# Completing a square for each off-diagonal term: the π electrons of formaldoxime with its C–H5 bond stretched to 2.60 Å

Formaldoxime (CH₃NO, SMILES C=NO), with its C–H5 bond stretched from 1.08 to 2.60 Å. Bond lengths in Å: C–N 1.26. We keep 4 electrons in 3 atom-centred combinations of RHF/cc-pVDZ orbitals, and freeze the other 20. They are 1 = p(C), 2 = p(N), 3 = p(O).

H = Σ h_pq E_pq + ½ Σ (pq|rs) (E_pq E_rs − δ_qr E_ps), where E_pq = a†_p↑ a_q↑ + a†_p↓ a_q↓. It is defined by these rounded integrals, in units of 10 millihartree, with h_pq = h_qp and (pq|rs) = (qp|rs) = (rs|pq). Any others are zero.
h11 = −123, h22 = −160, h33 = −189, h12 = −16, h23 = −10
(11|11) = 62, (11|22) = 36, (11|33) = 22, (22|22) = 75, (22|33) = 34, (33|33) = 79
(12|12) = 1
(11|12) = −1, (22|12) = −1, (22|23) = −1, (33|23) = −1

Proved bounds are rounded outwards, the gaps between them come from the printed numbers, and a number after “at most” is rounded up. Means, estimates and other approximate numbers below are rounded one at a time, so a list of them can miss its exact total in the last digit, and one that shows as zero may just be small. The bounds and gains that are used to compare choices come from unrounded coefficients, so a proof with rounded ones can differ from them. Choices that are combined are tuned again together, so their gains do not simply add.

The aim is to bound the lowest energy E with two up and two down electrons from below, by using the Cauchy–Schwarz inequality to trade every term that moves electrons for terms that only count them.

## A trial state

H is small enough to diagonalize numerically, so we use the ground state and its energy to choose a short trial state, allowing up to nine configurations and 30 determinants in all. For an upper bound, mix these configurations, where |↑↓2⟩ means a†_1↑ a†_2↓ a†_3↑ a†_3↓ acting on the vacuum, and so on:
φ1 = |↑↓2⟩ − |↓↑2⟩
φ2 = |022⟩
φ3 = |202⟩
φ4 = |↑2↓⟩ − |↓2↑⟩
φ5 = |2↑↓⟩ − |2↓↑⟩
The determinant |↑↓2⟩ has the energy −123 − 160 − 2·189 + 79 + 36 + 2·22 + 2·34 = −434. By the Slater–Condon rules, the lower triangle of ⟨φi|H + 434|φj⟩ is
φ1: 2
φ2: −34, 26
φ3: −34, 1, 39
φ4: 24, 0, 0, 76
φ5: 0, 0, −22, 36, 100
Take ψ = 50 φ1 + 34 φ2 + 29 φ3 − 12 φ4 + 7 φ5. Then ⟨ψ|H + 434|ψ⟩ = −172309 and ⟨ψ|ψ⟩ = 7383, so E ≤ −434 − 172309/7383 ≤ −457.33.

## The terms to pay for

Write a1 = a_1↑ and b1 = a_1↓, x1 = a1†a1 and y1 = b1†b1 for their occupations, x1′ = 1 − x1, and so on. Let D be the part of H that is diagonal in these occupations. The ground state can be taken even or odd under reversing all spins. Then a term and its mirror image have the same mean, so we add their coefficients, and we average over each determinant and its mirror image. Measured from −434, D has the values
|↑↓2⟩ 0, |022⟩ 26, |↑2↓⟩ 38, |202⟩ 39, |2↑↓⟩ 50, |220⟩ 147

The amplitude of a single hop can depend on the other occupations. Wherever the hop can act, we can rewrite it by using x + x′ = 1 and the fixed numbers of electrons: the x′ add up to 1 and the y′ add up to 1. We choose the form whose pieces will be cheapest, which usually means factors that are rarely 1 in ψ:
a2†a1: −32 − 2 y1 − 2 y2 becomes −34 y1′ − 34 y2′ − 36 y3′
a3†a2: −20 − 2 y2 − 2 y3 becomes −24 y1′ − 22 y2′ − 22 y3′

The rest of H is then Σ t (X + X†), with these terms.

| term | X | t | 2t ⟨X⟩ in ψ |
| --- | --- | --- | --- |
| 1 | a1†b2†b1a2 | 1 | 0.68 |
| 2 | a2†b2†b1a1 | 1 | 0.27 |
| 3 | y1′a2†a1 | −34 | −15.66 |
| 4 | y2′a2†a1 | −34 | −13.36 |
| 5 | y3′a2†a1 | −36 | −0.82 |
| 6 | y1′a3†a2 | −24 | −3.90 |
| 7 | y2′a3†a2 | −22 | −1.21 |
| 8 | y3′a3†a2 | −22 | 0.00 |

## Choosing how to factor each term

If X = ±A†B, and α and β are positive with αβ ≥ t², then
α A†A + β B†B + t (X + X†) = (αA ± tB)†(αA ± tB)/α + (β − t²/α) B†B ≥ 0.
So the term can be traded for −α A†A − β B†B, which is diagonal. In a state where these two have the means p and q, the best ratio is α/β = q/p, and the trade costs 2|t| √(pq). We want the factoring with the smallest pq, among those with at most two fermion operators in each factor. To estimate p and q, use ψ, adding 0.001 to the probability of every determinant, without normalizing again, so that none is free.

Term 3, y1′a2†a1:
(b1†a2)†(b1†a1): ⟨x2y1′⟩ ≈ 0.1781 and ⟨x1y1′⟩ ≈ 0.3601, which costs about 17.22
−(a1†b1†)†(a2†b1†): ⟨x1′y1′⟩ ≈ 0.1576 and ⟨x2′y1′⟩ ≈ 0.3396, which costs about 15.73
(y1′)†(a2†a1): ⟨y1′⟩ ≈ 0.5177 and ⟨x1x2′⟩ ≈ 0.4622, which costs about 33.26
(a1†a2)†(y1′): ⟨x1′x2⟩ ≈ 0.5177 and ⟨y1′⟩ ≈ 0.5177, which costs about 35.20
Take −(a1†b1†)†(a2†b1†).

Term 4, y2′a2†a1:
(b2†a2)†(b2†a1): ⟨x2y2′⟩ ≈ 0.3473 and ⟨x1y2′⟩ ≈ 0.1225, which costs about 14.03
−(a1†b2†)†(a2†b2†): ⟨x1′y2′⟩ ≈ 0.3396 and ⟨x2′y2′⟩ ≈ 0.1149, which costs about 13.43
(y2′)†(a2†a1): ⟨y2′⟩ ≈ 0.4622 and ⟨x1x2′⟩ ≈ 0.4622, which costs about 31.43
(a1†a2)†(y2′): ⟨x1′x2⟩ ≈ 0.5177 and ⟨y2′⟩ ≈ 0.4622, which costs about 33.26
Take −(a1†b2†)†(a2†b2†).

Term 5, y3′a2†a1:
(b3†a2)†(b3†a1): ⟨x2y3′⟩ ≈ 0.0215 and ⟨x1y3′⟩ ≈ 0.0086, which costs about 0.98
−(a1†b3†)†(a2†b3†): ⟨x1′y3′⟩ ≈ 0.0205 and ⟨x2′y3′⟩ ≈ 0.0076, which costs about 0.90
(y3′)†(a2†a1): ⟨y3′⟩ ≈ 0.02914 and ⟨x1x2′⟩ ≈ 0.46216, which costs about 8.36
(a1†a2)†(y3′): ⟨x1′x2⟩ ≈ 0.5177 and ⟨y3′⟩ ≈ 0.0291, which costs about 8.84
Take −(a1†b3†)†(a2†b3†).

Term 6, y1′a3†a2:
(b1†a3)†(b1†a2): ⟨x3y1′⟩ ≈ 0.497 and ⟨x2y1′⟩ ≈ 0.178, which costs about 14.28
−(a2†b1†)†(a3†b1†): ⟨x2′y1′⟩ ≈ 0.33962 and ⟨x3′y1′⟩ ≈ 0.02050, which costs about 4.01
(y1′)†(a3†a2): ⟨y1′⟩ ≈ 0.51770 and ⟨x2x3′⟩ ≈ 0.02914, which costs about 5.90
(a2†a3)†(y1′): ⟨x2′x3⟩ ≈ 0.462 and ⟨y1′⟩ ≈ 0.518, which costs about 23.48
Take −(a2†b1†)†(a3†b1†).

Term 7, y2′a3†a2:
(b2†a3)†(b2†a2): ⟨x3y2′⟩ ≈ 0.455 and ⟨x2y2′⟩ ≈ 0.347, which costs about 17.48
−(a2†b2†)†(a3†b2†): ⟨x2′y2′⟩ ≈ 0.1149 and ⟨x3′y2′⟩ ≈ 0.0076, which costs about 1.30
(y2′)†(a3†a2): ⟨y2′⟩ ≈ 0.46216 and ⟨x2x3′⟩ ≈ 0.02914, which costs about 5.11
(a2†a3)†(y2′): ⟨x2′x3⟩ ≈ 0.4622 and ⟨y2′⟩ ≈ 0.4622, which costs about 20.34
Take −(a2†b2†)†(a3†b2†).

## Balancing the squares

Factor the other terms by the same rule. The bound will be the lowest value of what is left of D, so no determinant may be lowered too far. Each proof is tuned with a small margin for rounding and a slight preference for small α and β, which can lower its bound a little. With the ratios that suit ψ, |202⟩ would be left at about −26.3. Shifting the ratios numerically, to make the lowest value as high as possible, gives these.

| term | t | X | α A†A | β B†B | slack in ψ |
| --- | --- | --- | --- | --- | --- |
| 1 | 1 | (a2†b1†)†(a1†b2†) | x2′y1′ | x1′y2′ | 1.35 |
| 2 | 1 | (a1†b1†)†(a2†b2†) | 0.88 x1′y1′ | 1.14 x2′y2′ | 0.53 |
| 3 | −34 | −(a1†b1†)†(a2†b1†) | 50.3 x1′y1′ | 22.99 x2′y1′ | 0.00 |
| 4 | −34 | −(a1†b2†)†(a2†b2†) | 20.07 x1′y2′ | 57.6 x2′y2′ | 0.00 |
| 5 | −36 | −(a1†b3†)†(a2†b3†) | 22.5 x1′y3′ | 57.6 x2′y3′ | 0.00 |
| 6 | −24 | −(a2†b1†)†(a3†b1†) | 5.6 x2′y1′ | 103 x3′y1′ | 0.00 |
| 7 | −22 | −(a2†b2†)†(a3†b2†) | 5.39 x2′y2′ | 89.8 x3′y2′ | 0.00 |
| 8 | −22 | −(a2†b3†)†(a3†b3†) | 2.84 x2′y3′ | 171 x3′y3′ | 0.02 |

What is left of D is
|↑↓2⟩ −25.33, |022⟩ −25.18, |↑2↓⟩ −24.75, |202⟩ −25.13, |2↑↓⟩ −25.12, |220⟩ −24
Its lowest value gives E ≥ −434 − 25.33 = −459.33. That is at most 2.00 below the upper bound. The slacks in the table account for 1.90, and determinants that are left above the lowest for 0.07. Rounding accounts for the remaining 0.03.

## Looking for better squares

No ratios can do much better with these squares, because they can't rule out a mixture of determinants with about these probabilities, each including its mirror image, in which the terms lower the energy by as much as the squares allow:
|↑↓2⟩ 0.678, |022⟩ 0.154, |↑2↓⟩ 0.036, |202⟩ 0.118, |2↑↓⟩ 0.014, |220⟩ 0.00011
These are rounded, and any under 0.000001 are left out, so they may not add up to exactly 1.

A new square can help only if it rules that mixture out.
- Another factoring can help only if its pq is smaller for the mixture.
- Putting 1 = a†a + aa† between A† and B, for any spin orbital, gives factors with one more fermion operator, which lower fewer determinants.
- A square of two products lets its term lower the energy, whatever its sign in ψ. If the term doesn't really lower the energy, add a third product that cancels the other two on ψ. Its cross terms change other terms' coefficients.

For each term, we scan all the other factorings, and all the ways to insert 1 just once in its present factoring, to find which cost least for the mixture. We also scan the terms' factors for a third product that cancels well. The candidates are the most promising few of each kind, judged by their costs and by the terms' signs in ψ.

With the best unrounded ratios, the squares so far give about −459.25. Here are the candidates that the scan picks, with costs from the unrounded probabilities, and each with the rise from that when all the ratios are balanced again (computed, not proved).
1. Square a2†b1† + a1†b2† + 2.9 a1†b1† for term 1. That term's full cost for the mixture is 0.68, and it contributes 0.68 in ψ. Rise: 1.34.
2. Factor some of term 2 as −(b1†a2)†(b2†a1). Its cost for the mixture goes from 0.27 to 0.29. Rise: 0.00.
3. Square a1†b1† + a2†b1† − 0.32 a1†b2† for term 3. That term's full cost for the mixture is 15.55, and it contributes −15.66 in ψ. Rise: 0.00.
4. Square a1†b2† + a2†b2† + 0.62 a1†b1† for term 4. That term's full cost for the mixture is 13.57, and it contributes −13.36 in ψ. Rise: 0.53.
5. Factor some of term 5 as (b3†a2)†(b3†a1). Its cost for the mixture goes from 0.81 to 0.82. Rise: 0.00.
We add them in turn, largest rise first, and keep up to four that each gain more than 0.03 plus 6% of the gap to the upper bound, both alone and on top of those already kept. If together they close less than 15% of that gap, we keep none.
Take candidates 1 and 4, for a bound of about −457.36.

We scan again, and try four candidates, but none raises the bound by as much as 0.01 (computed, not proved).

## The improved proof

With |A|² = A†A, subtract
2.7|a2†b1† + a1†b2† + 2.9 a1†b1†|², which takes 2.7 x2′y1′ + 2.7 x1′y2′ + 22.707 x1′y1′ from D
29.7|a1†b2† + a2†b2† + 0.62 a1†b1†|², which takes 29.7 x1′y2′ + 29.7 x2′y2′ + 11.41668 x1′y1′ from D
That leaves t = −1.7 for term 1, t = −17.414 for term 2, t = 0.074 for term 3 and t = −4.3 for term 4.

| term | t | X | α A†A | β B†B | slack in ψ |
| --- | --- | --- | --- | --- | --- |
| 1 | −1.7 | (a2†b1†)†(a1†b2†) | 1.7 x2′y1′ | 1.7 x1′y2′ | 0.00 |
| 2 | −17.414 | (a1†b1†)†(a2†b2†) | 15.17 x1′y1′ | 20 x2′y2′ | 0.00 |
| 3 | 0.074 | −(a1†b1†)†(a2†b1†) | 0.1 x1′y1′ | 0.06 x2′y1′ | 0.07 |
| 4 | −4.3 | −(a1†b2†)†(a2†b2†) | 2.61 x1′y2′ | 7.09 x2′y2′ | 0.00 |
| 5 | −36 | −(a1†b3†)†(a2†b3†) | 22.94 x1′y3′ | 56.5 x2′y3′ | 0.00 |
| 6 | −24 | −(a2†b1†)†(a3†b1†) | 5.78 x2′y1′ | 99.7 x3′y1′ | 0.00 |
| 7 | −22 | −(a2†b2†)†(a3†b2†) | 5.56 x2′y2′ | 87.1 x3′y2′ | 0.00 |
| 8 | −22 | −(a2†b3†)†(a3†b3†) | 2.85 x2′y3′ | 170 x3′y3′ | 0.02 |

What is left of D is
|↑↓2⟩ −23.475, |022⟩ −23.39368, |↑2↓⟩ −23.32, |202⟩ −23.35, |2↑↓⟩ −23.225, |220⟩ −23
Its lowest value gives E ≥ −434 − 23.475 = −457.475. That is at most 0.15 below the upper bound. The slacks in the table account for 0.09, the squares of three products for 0.00, and determinants that are left above the lowest for 0.04. Rounding accounts for the remaining 0.02.

## Result

So, rounding outwards, −457.48 ≤ E ≤ −457.33 is proved for this Hamiltonian. The window is 0.15 wide (about 1.5 millihartree), against the 23.33 by which the upper bound lies below the lowest determinant. Diagonalizing in floating point gives E ≈ −457.36, which isn't part of the proof.

# The same method for the π electrons of the azide ion with its N1–N2–N3 angle at 95°

The azide ion (N₃⁻, SMILES [N-]=[N+]=[N-], with its heavy atoms numbered from the left), with its N1–N2–N3 angle set to 95°. Bond lengths in Å: N1–N2, N2–N3 1.16. We keep 4 electrons in 3 atom-centred combinations of RHF/6-31G* orbitals, and freeze the other 18. They are 1 = p(N1), 2 = p(N2), 3 = p(N3).

H = Σ h_pq E_pq + ½ Σ (pq|rs) (E_pq E_rs − δ_qr E_ps), where E_pq = a†_p↑ a_q↑ + a†_p↓ a_q↓. It is defined by these rounded integrals, in units of 10 millihartree, with h_pq = h_qp and (pq|rs) = (qp|rs) = (rs|pq). Any others are zero.
h11 = −128, h22 = −150, h33 = −128, h12 = −19, h13 = −4, h23 = −19
(11|11) = 69, (11|22) = 39, (11|33) = 28, (22|22) = 77, (22|33) = 39, (33|33) = 69
(12|12) = 1, (23|23) = 1
(11|13) = 1, (22|12) = −1, (22|23) = −1, (33|13) = 1

The aim is to bound the lowest energy E with two up and two down electrons from below, by using the Cauchy–Schwarz inequality to trade every term that moves electrons for terms that only count them.

## A trial state

H is small enough to diagonalize numerically, so we use the ground state and its energy to choose a short trial state, allowing up to nine configurations and 30 determinants in all. For an upper bound, mix these configurations, where |↑↓2⟩ means a†_1↑ a†_2↓ a†_3↑ a†_3↓ acting on the vacuum, and so on:
φ1 = |2↑↓⟩ − |2↓↑⟩ + |↑↓2⟩ − |↓↑2⟩
φ2 = |↑2↓⟩ − |↓2↑⟩
φ3 = |202⟩
φ4 = |220⟩ + |022⟩
The determinant |2↑↓⟩ has the energy −2·128 − 150 − 128 + 69 + 2·39 + 2·28 + 39 − 1 = −293. By the Slater–Condon rules, the lower triangle of ⟨φi|H + 293|φj⟩ is
φ1: 12
φ2: 80, −8
φ3: −76, 0, 31
φ4: −80, −12, 2, 74
Take ψ = 20 φ1 − 19 φ2 + 20 φ3 + 8 φ4. Then ⟨ψ|H + 293|ψ⟩ = −123864 and ⟨ψ|ψ⟩ = 2850, so E ≤ −293 − 123864/2850 ≤ −336.46.

## The terms to pay for

The ground state can be taken even or odd under reversing all spins. Then a term and its mirror image have the same mean, so we add their coefficients, and we average over each determinant and its mirror image. Measured from −293, D has the values
|↑2↓⟩ −4, |2↑↓⟩ 0, |↑↓2⟩ 0, |202⟩ 31, |220⟩ 37, |022⟩ 37

The amplitude of a single hop can depend on the other occupations. Wherever the hop can act, we can rewrite it by using x + x′ = 1 and the fixed numbers of electrons: the x′ add up to 1 and the y′ add up to 1. We choose the form whose pieces will be cheapest, which usually means factors that are rarely 1 in ψ:
a2†a1: −38 − 2 y2 becomes −40 y1′ − 38 y2′ − 40 y3′
a3†a1: −8 + 2 y1 + 2 y3 becomes −6 y1′ − 4 y2′ − 6 y3′
a3†a2: −38 − 2 y2 becomes −40 y1′ − 38 y2′ − 40 y3′

The rest of H is then Σ t (X + X†), with these terms.

| term | X | t | 2t ⟨X⟩ in ψ |
| --- | --- | --- | --- |
| 1 | a1†b2†b1a2 | 1 | 0.28 |
| 2 | a2†b2†b1a1 | 1 | 0.11 |
| 3 | a2†b3†b2a3 | 1 | 0.28 |
| 4 | a3†b3†b2a2 | 1 | 0.11 |
| 5 | y1′a2†a1 | −40 | −4.49 |
| 6 | y2′a2†a1 | −38 | −10.67 |
| 7 | y3′a2†a1 | −40 | −10.67 |
| 8 | y1′a3†a1 | −6 | 0.64 |
| 9 | y2′a3†a1 | −4 | 1.12 |
| 10 | y3′a3†a1 | −6 | 0.64 |
| 11 | y1′a3†a2 | −40 | −10.67 |
| 12 | y2′a3†a2 | −38 | −10.67 |
| 13 | y3′a3†a2 | −40 | −4.49 |

## Choosing how to factor each term

Term 1, a1†b2†b1a2:
(b2a1)†(b1a2): ⟨x1y2⟩ ≈ 0.434 and ⟨x2y1⟩ ≈ 0.434, which costs about 0.87
−(b1†a1)†(b2†a2): ⟨x1y1′⟩ ≈ 0.269 and ⟨x2y2′⟩ ≈ 0.283, which costs about 0.55
(a2†a1)†(b2†b1): ⟨x1x2′⟩ ≈ 0.424 and ⟨y1y2′⟩ ≈ 0.424, which costs about 0.85
(b1†b2)†(a1†a2): ⟨y1′y2⟩ ≈ 0.292 and ⟨x1′x2⟩ ≈ 0.292, which costs about 0.58
−(a2†b2)†(a1†b1): ⟨x2′y2⟩ ≈ 0.283 and ⟨x1′y1⟩ ≈ 0.269, which costs about 0.55
(a2†b1†)†(a1†b2†): ⟨x2′y1′⟩ ≈ 0.141 and ⟨x1′y2′⟩ ≈ 0.141, which costs about 0.28
Take (a2†b1†)†(a1†b2†).

Term 6, y2′a2†a1:
(b2†a2)†(b2†a1): ⟨x2y2′⟩ ≈ 0.2827 and ⟨x1y2′⟩ ≈ 0.2827, which costs about 21.49
−(a1†b2†)†(a2†b2†): ⟨x1′y2′⟩ ≈ 0.14135 and ⟨x2′y2′⟩ ≈ 0.14135, which costs about 10.74
(y2′)†(a2†a1): ⟨y2′⟩ ≈ 0.4241 and ⟨x1x2′⟩ ≈ 0.4241, which costs about 32.23
(a1†a2)†(y2′): ⟨x1′x2⟩ ≈ 0.29247 and ⟨y2′⟩ ≈ 0.42405, which costs about 26.76
Take −(a1†b2†)†(a2†b2†).

Term 7, y3′a2†a1:
(b3†a2)†(b3†a1): ⟨x2y3′⟩ ≈ 0.151 and ⟨x1y3′⟩ ≈ 0.165, which costs about 12.63
−(a1†b3†)†(a2†b3†): ⟨x1′y3′⟩ ≈ 0.128 and ⟨x2′y3′⟩ ≈ 0.141, which costs about 10.75
(y3′)†(a2†a1): ⟨y3′⟩ ≈ 0.29247 and ⟨x1x2′⟩ ≈ 0.42405, which costs about 28.17
(a1†a2)†(y3′): ⟨x1′x2⟩ ≈ 0.2925 and ⟨y3′⟩ ≈ 0.2925, which costs about 23.40
Take −(a1†b3†)†(a2†b3†).

Term 11, y1′a3†a2:
(b1†a3)†(b1†a2): ⟨x3y1′⟩ ≈ 0.165 and ⟨x2y1′⟩ ≈ 0.151, which costs about 12.63
−(a2†b1†)†(a3†b1†): ⟨x2′y1′⟩ ≈ 0.141 and ⟨x3′y1′⟩ ≈ 0.128, which costs about 10.75
(y1′)†(a3†a2): ⟨y1′⟩ ≈ 0.2925 and ⟨x2x3′⟩ ≈ 0.2925, which costs about 23.40
(a2†a3)†(y1′): ⟨x2′x3⟩ ≈ 0.42405 and ⟨y1′⟩ ≈ 0.29247, which costs about 28.17
Take −(a2†b1†)†(a3†b1†).

## Balancing the squares

Factor the other terms by the same rule. With the ratios that suit ψ, |220⟩ would be left at about −77.6. Shifting the ratios numerically, to make the lowest value as high as possible, gives these.

| term | t | X | α A†A | β B†B | slack in ψ |
| --- | --- | --- | --- | --- | --- |
| 1 | 1 | (a2†b1†)†(a1†b2†) | x2′y1′ | x1′y2′ | 0.56 |
| 2 | 1 | (a1†b1†)†(a2†b2†) | 1.7 x1′y1′ | 0.59 x2′y2′ | 0.23 |
| 3 | 1 | (a3†b2†)†(a2†b3†) | x3′y2′ | x2′y3′ | 0.56 |
| 4 | 1 | (a2†b2†)†(a3†b3†) | 0.59 x2′y2′ | 1.7 x3′y3′ | 0.23 |
| 5 | −40 | −(a1†b1†)†(a2†b1†) | 74.9 x1′y1′ | 21.37 x2′y1′ | 0.19 |
| 6 | −38 | −(a1†b2†)†(a2†b2†) | 36.1 x1′y2′ | 40 x2′y2′ | 0.01 |
| 7 | −40 | −(a1†b3†)†(a2†b3†) | 42.9 x1′y3′ | 37.3 x2′y3′ | 0.00 |
| 8 | −6 | −(a1†b1†)†(a3†b1†) | 10.4 x1′y1′ | 3.47 x3′y1′ | 1.31 |
| 9 | −4 | −(a1†b2†)†(a3†b2†) | 4 x1′y2′ | 4 x3′y2′ | 2.25 |
| 10 | −6 | −(a1†b3†)†(a3†b3†) | 3.47 x1′y3′ | 10.4 x3′y3′ | 1.31 |
| 11 | −40 | −(a2†b1†)†(a3†b1†) | 37.3 x2′y1′ | 42.9 x3′y1′ | 0.00 |
| 12 | −38 | −(a2†b2†)†(a3†b2†) | 40 x2′y2′ | 36.1 x3′y2′ | 0.01 |
| 13 | −40 | −(a2†b3†)†(a3†b3†) | 21.37 x2′y3′ | 74.9 x3′y3′ | 0.19 |

What is left of D is
|↑2↓⟩ −50.37, |2↑↓⟩ −50.385, |↑↓2⟩ −50.385, |202⟩ −50.18, |220⟩ −50, |022⟩ −50
Its lowest value gives E ≥ −293 − 50.385 = −343.385. That is at most 6.93 below the upper bound. The slacks in the table account for 6.85, and determinants that are left above the lowest for 0.05. Rounding accounts for the remaining 0.03.

## Looking for better squares

No ratios can do much better with these squares, because they can't rule out a mixture of determinants with about these probabilities, each including its mirror image, in which the terms lower the energy by as much as the squares allow:
|↑2↓⟩ 0.241, |2↑↓⟩ 0.278, |↑↓2⟩ 0.278, |202⟩ 0.125, |220⟩ 0.039, |022⟩ 0.039
These are rounded, and any under 0.000001 are left out, so they may not add up to exactly 1.

With the best unrounded ratios, the squares so far give about −343.32. Here are the candidates that the scan picks, with costs from the unrounded probabilities, and each with the rise from that when all the ratios are balanced again (computed, not proved).
1. Factor some of term 1 as −(b1†a1)†(b2†a2). Its cost for the mixture goes from 0.28 to 0.54. Rise: 0.00.
2. Factor some of term 3 as −(b2†a2)†(b3†a3). Its cost for the mixture goes from 0.28 to 0.54. Rise: 0.00.
3. Square a1†b1† + a2†b1† − 0.6 a1†b2† for term 5. That term's full cost for the mixture is 5.92, and it contributes −4.49 in ψ. Rise: 0.00.
4. Square a1†b3† + a2†b3† + 0.13 a3†b3† for term 7. That term's full cost for the mixture is 10.35, and it contributes −10.67 in ψ. Rise: 1.27.
5. Square a2†b1† + a3†b1† + 0.13 a1†b1† for term 11. That term's full cost for the mixture is 10.35, and it contributes −10.67 in ψ. Rise: 1.27.
Take candidates 4 and 5, for a bound of about −341.26.

What can't be ruled out now is a mixture of determinants with about these probabilities, each including its mirror image, in which the terms lower the energy by as much as the squares allow:
|↑2↓⟩ 0.112, |2↑↓⟩ 0.333, |↑↓2⟩ 0.333, |202⟩ 0.157, |220⟩ 0.032, |022⟩ 0.032
These are rounded, and any under 0.000001 are left out, so they may not add up to exactly 1.

With the best unrounded ratios, the squares so far give about −341.26. Here are the candidates that the scan picks, with costs from the unrounded probabilities, and each with the rise from that when all the ratios are balanced again (computed, not proved).
1. Factor some of term 1 as (b1†b2)†(a1†a2). Its cost for the mixture goes from 0.33 to 0.51. Rise: 0.00.
2. Factor some of term 3 as (a3†a2)†(b3†b2). Its cost for the mixture goes from 0.33 to 0.51. Rise: 0.00.
3. Square a1†b1† + a2†b1† − 0.6 a1†b2† for term 5. That term's full cost for the mixture is 5.85, and it contributes −4.49 in ψ. Rise: 0.00.
4. Square a1†b2† + a3†b2† + 2 a2†b2† for term 9. That term's full cost for the mixture is 1.33, and it contributes 1.12 in ψ. Rise: 2.65.
5. Square a2†b3† + a3†b3† + 0.63 a1†b3† for term 13. That term's full cost for the mixture is 5.85, and it contributes −4.49 in ψ. Rise: 0.57.
Take candidates 4 and 5, for a bound of about −338.28.

We allow only two rounds, so we stop here.

## The improved proof

With |A|² = A†A, subtract
40|a2†b1† + a3†b1† + 0.13 a1†b1†|², which takes 40 x2′y1′ + 40 x3′y1′ + 0.676 x1′y1′ from D
13.9|a1†b2† + a3†b2† + 2 a2†b2†|², which takes 13.9 x1′y2′ + 13.9 x3′y2′ + 55.6 x2′y2′ from D
40|a2†b3† + a3†b3† + 0.63 a1†b3†|², which takes 40 x2′y3′ + 40 x3′y3′ + 15.876 x1′y3′ from D
That leaves t = −34.8 for term 5, t = −10.2 for term 6, t = −14.8 for term 7, t = −0.8 for term 8, t = 9.9 for term 9, t = 19.2 for term 10, t = 0 for term 11, t = −10.2 for term 12 and t = 0 for term 13.

| term | t | X | α A†A | β B†B | slack in ψ |
| --- | --- | --- | --- | --- | --- |
| 1 | 1 | (a2†b1†)†(a1†b2†) | x2′y1′ | x1′y2′ | 0.56 |
| 2 | 1 | (a1†b1†)†(a2†b2†) | 2.2 x1′y1′ | 0.46 x2′y2′ | 0.23 |
| 3 | 1 | (a3†b2†)†(a2†b3†) | x3′y2′ | x2′y3′ | 0.56 |
| 4 | 1 | (a2†b2†)†(a3†b3†) | 0.4 x2′y2′ | 2.5 x3′y3′ | 0.22 |
| 5 | −34.8 | −(a1†b1†)†(a2†b1†) | 77.8 x1′y1′ | 15.57 x2′y1′ | 0.02 |
| 6 | −10.2 | −(a1†b2†)†(a2†b2†) | 10.11 x1′y2′ | 10.3 x2′y2′ | 0.00 |
| 7 | −14.8 | −(a1†b3†)†(a2†b3†) | 17 x1′y3′ | 12.89 x2′y3′ | 0.02 |
| 8 | −0.8 | −(a1†b1†)†(a3†b1†) | 1.4 x1′y1′ | 0.46 x3′y1′ | 0.18 |
| 9 | 9.9 | −(a1†b2†)†(a3†b2†) | 9.08 x1′y2′ | 10.8 x3′y2′ | 0.01 |
| 10 | 19.2 | −(a1†b3†)†(a3†b3†) | 9.31 x1′y3′ | 39.6 x3′y3′ | 0.02 |
| 12 | −10.2 | −(a2†b2†)†(a3†b2†) | 9.46 x2′y2′ | 11 x3′y2′ | 0.01 |

What is left of D is
|↑2↓⟩ −45.323, |2↑↓⟩ −45.295, |↑↓2⟩ −45.33, |202⟩ −45.22, |220⟩ −45.1, |022⟩ −45.076
Its lowest value gives E ≥ −293 − 45.33 = −338.33. That is at most 1.87 below the upper bound. The slacks in the table account for 1.83, the squares of three products for 0.00, and determinants that are left above the lowest for 0.04.

## Result

So −338.33 ≤ E ≤ −336.46 is proved for this Hamiltonian. The window is 1.87 wide (about 19 millihartree), against the 39.46 by which the upper bound lies below the lowest determinant. Diagonalizing in floating point gives E ≈ −336.47, which isn't part of the proof.

# The same method for the out-of-plane π electrons of the azide ion with its N1–N2–N3 angle at 115°

The azide ion (N₃⁻, SMILES [N-]=[N+]=[N-], with its heavy atoms numbered from the left), with its N1–N2–N3 angle set to 115°. Bond lengths in Å: N1–N2, N2–N3 1.16. We keep 4 electrons in 3 atom-centred combinations of RHF/6-31G* orbitals, and freeze the other 18. They are 1 = p(N1), 2 = p(N2), 3 = p(N3).

H = Σ h_pq E_pq + ½ Σ (pq|rs) (E_pq E_rs − δ_qr E_ps), where E_pq = a†_p↑ a_q↑ + a†_p↓ a_q↓. It is defined by these rounded integrals, in units of 10 millihartree, with h_pq = h_qp and (pq|rs) = (qp|rs) = (rs|pq). Any others are zero.
h11 = −124, h22 = −150, h33 = −124, h12 = −18, h23 = −18
(11|11) = 70, (11|22) = 39, (11|33) = 26, (22|22) = 77, (22|33) = 39, (33|33) = 70
(12|12) = 1, (23|23) = 1
(11|13) = 1, (11|23) = −1, (22|12) = −1, (22|23) = −1, (33|12) = −1, (33|13) = 1

The aim is to bound the lowest energy E with two up and two down electrons from below, by using the Cauchy–Schwarz inequality to trade every term that moves electrons for terms that only count them.

## A trial state

H is small enough to diagonalize numerically, so we use the ground state and its energy to choose a short trial state, allowing up to nine configurations and 30 determinants in all. For an upper bound, mix these configurations, where |↑↓2⟩ means a†_1↑ a†_2↓ a†_3↑ a†_3↓ acting on the vacuum, and so on:
φ1 = |2↑↓⟩ − |2↓↑⟩ + |↑↓2⟩ − |↓↑2⟩
φ2 = |↑2↓⟩ − |↓2↑⟩
φ3 = |202⟩
φ4 = |220⟩ + |022⟩
The determinant |2↑↓⟩ has the energy −2·124 − 150 − 124 + 70 + 2·39 + 2·26 + 39 − 1 = −284. By the Slater–Condon rules, the lower triangle of ⟨φi|H + 284|φj⟩ is
φ1: −4
φ2: 80, −14
φ3: −80, 0, 32
φ4: −84, 4, 2, 74
Take ψ = 20 φ1 − 19 φ2 + 19 φ3 + 10 φ4. Then ⟨ψ|H + 284|ψ⟩ = −143662 and ⟨ψ|ψ⟩ = 2883, so E ≤ −284 − 143662/2883 ≤ −333.83.

## The terms to pay for

The ground state can be taken even or odd under reversing all spins. Then a term and its mirror image have the same mean, so we add their coefficients, and we average over each determinant and its mirror image. Measured from −284, D has the values
|↑2↓⟩ −7, |2↑↓⟩ 0, |↑↓2⟩ 0, |202⟩ 32, |220⟩ 37, |022⟩ 37

The amplitude of a single hop can depend on the other occupations. Wherever the hop can act, we can rewrite it by using x + x′ = 1 and the fixed numbers of electrons: the x′ add up to 1 and the y′ add up to 1. We choose the form whose pieces will be cheapest, which usually means factors that are rarely 1 in ψ:
a2†a1: −36 − 2 y2 − 2 x3 − 2 y3 becomes −42 y1′ − 40 y2′ − 40 y3′
a3†a1: 2 y1 + 2 y3 becomes 2 y1′ + 4 y2′ + 2 y3′
a3†a2: −36 − 2 x1 − 2 y1 − 2 y2 becomes −40 y1′ − 40 y2′ − 42 y3′

The rest of H is then Σ t (X + X†), with these terms.

| term | X | t | 2t ⟨X⟩ in ψ |
| --- | --- | --- | --- |
| 1 | a1†b2†b1a2 | 1 | 0.28 |
| 2 | a2†b2†b1a1 | 1 | 0.13 |
| 3 | a2†b3†b2a3 | 1 | 0.28 |
| 4 | a3†b3†b2a2 | 1 | 0.13 |
| 5 | y1′a2†a1 | −42 | −5.83 |
| 6 | y2′a2†a1 | −40 | −10.54 |
| 7 | y3′a2†a1 | −40 | −10.54 |
| 8 | y1′a3†a1 | 2 | −0.26 |
| 9 | y2′a3†a1 | 4 | −1.11 |
| 10 | y3′a3†a1 | 2 | −0.26 |
| 11 | y1′a3†a2 | −40 | −10.54 |
| 12 | y2′a3†a2 | −40 | −10.54 |
| 13 | y3′a3†a2 | −42 | −5.83 |

## Choosing how to factor each term

Term 1, a1†b2†b1a2:
(b2a1)†(b1a2): ⟨x1y2⟩ ≈ 0.441 and ⟨x2y1⟩ ≈ 0.441, which costs about 0.88
−(b1†a1)†(b2†a2): ⟨x1y1′⟩ ≈ 0.2660 and ⟨x2y2′⟩ ≈ 0.2795, which costs about 0.55
(a2†a1)†(b2†b1): ⟨x1x2′⟩ ≈ 0.406 and ⟨y1y2′⟩ ≈ 0.406, which costs about 0.81
(b1†b2)†(a1†a2): ⟨y1′y2⟩ ≈ 0.302 and ⟨x1′x2⟩ ≈ 0.302, which costs about 0.60
−(a2†b2)†(a1†b1): ⟨x2′y2⟩ ≈ 0.2795 and ⟨x1′y1⟩ ≈ 0.2660, which costs about 0.55
(a2†b1†)†(a1†b2†): ⟨x2′y1′⟩ ≈ 0.140 and ⟨x1′y2′⟩ ≈ 0.140, which costs about 0.28
Take (a2†b1†)†(a1†b2†).

Term 6, y2′a2†a1:
(b2†a2)†(b2†a1): ⟨x2y2′⟩ ≈ 0.2795 and ⟨x1y2′⟩ ≈ 0.2660, which costs about 21.81
−(a1†b2†)†(a2†b2†): ⟨x1′y2′⟩ ≈ 0.1397 and ⟨x2′y2′⟩ ≈ 0.1262, which costs about 10.62
(y2′)†(a2†a1): ⟨y2′⟩ ≈ 0.4057 and ⟨x1x2′⟩ ≈ 0.4057, which costs about 32.46
(a1†a2)†(y2′): ⟨x1′x2⟩ ≈ 0.30165 and ⟨y2′⟩ ≈ 0.40571, which costs about 27.99
Take −(a1†b2†)†(a2†b2†).

Term 7, y3′a2†a1:
(b3†a2)†(b3†a1): ⟨x2y3′⟩ ≈ 0.1619 and ⟨x1y3′⟩ ≈ 0.1754, which costs about 13.48
−(a1†b3†)†(a2†b3†): ⟨x1′y3′⟩ ≈ 0.1262 and ⟨x2′y3′⟩ ≈ 0.1397, which costs about 10.62
(y3′)†(a2†a1): ⟨y3′⟩ ≈ 0.30165 and ⟨x1x2′⟩ ≈ 0.40571, which costs about 27.99
(a1†a2)†(y3′): ⟨x1′x2⟩ ≈ 0.3016 and ⟨y3′⟩ ≈ 0.3016, which costs about 24.13
Take −(a1†b3†)†(a2†b3†).

## Balancing the squares

Factor the other terms by the same rule. With the ratios that suit ψ, |202⟩ would be left at about −53.2. Shifting the ratios numerically, to make the lowest value as high as possible, gives these.

| term | t | X | α A†A | β B†B | slack in ψ |
| --- | --- | --- | --- | --- | --- |
| 1 | 1 | (a2†b1†)†(a1†b2†) | x2′y1′ | x1′y2′ | 0.55 |
| 2 | 1 | (a1†b1†)†(a2†b2†) | 1.9 x1′y1′ | 0.53 x2′y2′ | 0.26 |
| 3 | 1 | (a3†b2†)†(a2†b3†) | x3′y2′ | x2′y3′ | 0.55 |
| 4 | 1 | (a2†b2†)†(a3†b3†) | 0.53 x2′y2′ | 1.9 x3′y3′ | 0.26 |
| 5 | −42 | −(a1†b1†)†(a2†b1†) | 82.8 x1′y1′ | 21.31 x2′y1′ | 0.00 |
| 6 | −40 | −(a1†b2†)†(a2†b2†) | 38.93 x1′y2′ | 41.1 x2′y2′ | 0.00 |
| 7 | −40 | −(a1†b3†)†(a2†b3†) | 43.4 x1′y3′ | 36.87 x2′y3′ | 0.01 |
| 8 | 2 | −(a1†b1†)†(a3†b1†) | 3.63 x1′y1′ | 1.11 x3′y1′ | 0.00 |
| 9 | 4 | −(a1†b2†)†(a3†b2†) | 4 x1′y2′ | 4 x3′y2′ | 0.00 |
| 10 | 2 | −(a1†b3†)†(a3†b3†) | 1.11 x1′y3′ | 3.63 x3′y3′ | 0.00 |
| 11 | −40 | −(a2†b1†)†(a3†b1†) | 36.87 x2′y1′ | 43.4 x3′y1′ | 0.01 |
| 12 | −40 | −(a2†b2†)†(a3†b2†) | 41.1 x2′y2′ | 38.93 x3′y2′ | 0.00 |
| 13 | −42 | −(a2†b3†)†(a3†b3†) | 21.31 x2′y3′ | 82.8 x3′y3′ | 0.00 |

What is left of D is
|↑2↓⟩ −51.51, |2↑↓⟩ −51.555, |↑↓2⟩ −51.555, |202⟩ −51.26, |220⟩ −51.33, |022⟩ −51.33
Its lowest value gives E ≥ −284 − 51.555 = −335.555. That is at most 1.73 below the upper bound. The slacks in the table account for 1.64, and determinants that are left above the lowest for 0.06. Rounding accounts for the remaining 0.03.

## Looking for better squares

No ratios can do much better with these squares, because they can't rule out a mixture of determinants with about these probabilities, each including its mirror image, in which the terms lower the energy by as much as the squares allow:
|↑2↓⟩ 0.238, |2↑↓⟩ 0.280, |↑↓2⟩ 0.280, |202⟩ 0.132, |220⟩ 0.036, |022⟩ 0.036
These are rounded, and any under 0.000001 are left out, so they may not add up to exactly 1.

With the best unrounded ratios, the squares so far give about −335.48. Here are the candidates that the scan picks, with costs from the unrounded probabilities, and each with the rise from that when all the ratios are balanced again (computed, not proved).
1. Factor some of term 1 as −(b1†a1)†(b2†a2). Its cost for the mixture goes from 0.28 to 0.54. Rise: 0.00.
2. Factor some of term 3 as −(b2†a2)†(b3†a3). Its cost for the mixture goes from 0.28 to 0.54. Rise: 0.00.
3. Square a1†b2† + a2†b2† + 0.1 a1†b1† for term 6. That term's full cost for the mixture is 10.85, and it contributes −10.54 in ψ. Rise: 0.26.
4. Square a1†b3† + a2†b3† + 0.1 a3†b3† for term 7. That term's full cost for the mixture is 10.31, and it contributes −10.54 in ψ. Rise: 0.00.
5. Square a2†b2† + a3†b2† − 0.05 a1†b2† for term 12. That term's full cost for the mixture is 10.85, and it contributes −10.54 in ψ. Rise: 0.00.
Take candidate 3, for a bound of about −335.22.

We scan again, and try five candidates, but none raises the bound by as much as 0.01 (computed, not proved).

## The improved proof

With |A|² = A†A, subtract
32.2|a1†b2† + a2†b2† + 0.1 a1†b1†|², which takes 32.2 x1′y2′ + 32.2 x2′y2′ + 0.322 x1′y1′ from D
That leaves t = −2.22 for term 2, t = −38.78 for term 5 and t = −7.8 for term 6.

| term | t | X | α A†A | β B†B | slack in ψ |
| --- | --- | --- | --- | --- | --- |
| 1 | 1 | (a2†b1†)†(a1†b2†) | x2′y1′ | x1′y2′ | 0.55 |
| 2 | −2.22 | (a1†b1†)†(a2†b2†) | 4.5 x1′y1′ | 1.1 x2′y2′ | 0.00 |
| 3 | 1 | (a3†b2†)†(a2†b3†) | x3′y2′ | x2′y3′ | 0.55 |
| 4 | 1 | (a2†b2†)†(a3†b3†) | 0.56 x2′y2′ | 1.8 x3′y3′ | 0.26 |
| 5 | −38.78 | −(a1†b1†)†(a2†b1†) | 79.4 x1′y1′ | 18.95 x2′y1′ | 0.00 |
| 6 | −7.8 | −(a1†b2†)†(a2†b2†) | 7.73 x1′y2′ | 7.88 x2′y2′ | 0.00 |
| 7 | −40 | −(a1†b3†)†(a2†b3†) | 43.7 x1′y3′ | 36.62 x2′y3′ | 0.01 |
| 8 | 2 | −(a1†b1†)†(a3†b1†) | 3.84 x1′y1′ | 1.05 x3′y1′ | 0.00 |
| 9 | 4 | −(a1†b2†)†(a3†b2†) | 4.1 x1′y2′ | 3.91 x3′y2′ | 0.00 |
| 10 | 2 | −(a1†b3†)†(a3†b3†) | 1.12 x1′y3′ | 3.6 x3′y3′ | 0.00 |
| 11 | −40 | −(a2†b1†)†(a3†b1†) | 37.56 x2′y1′ | 42.6 x3′y1′ | 0.00 |
| 12 | −40 | −(a2†b2†)†(a3†b2†) | 41.4 x2′y2′ | 38.65 x3′y2′ | 0.00 |
| 13 | −42 | −(a2†b3†)†(a3†b3†) | 21.36 x2′y3′ | 82.6 x3′y3′ | 0.00 |

What is left of D is
|↑2↓⟩ −51.235, |2↑↓⟩ −51.27, |↑↓2⟩ −51.27, |202⟩ −51.14, |220⟩ −51, |022⟩ −51.062
Its lowest value gives E ≥ −284 − 51.27 = −335.27. That is at most 1.44 below the upper bound. The slacks in the table account for 1.37, the squares of three products for 0.00, and determinants that are left above the lowest for 0.04. Rounding accounts for the remaining 0.03.

## Result

So −335.27 ≤ E ≤ −333.83 is proved for this Hamiltonian. The window is 1.44 wide (about 14 millihartree), against the 42.83 by which the upper bound lies below the lowest determinant. Diagonalizing in floating point gives E ≈ −333.83, which isn't part of the proof.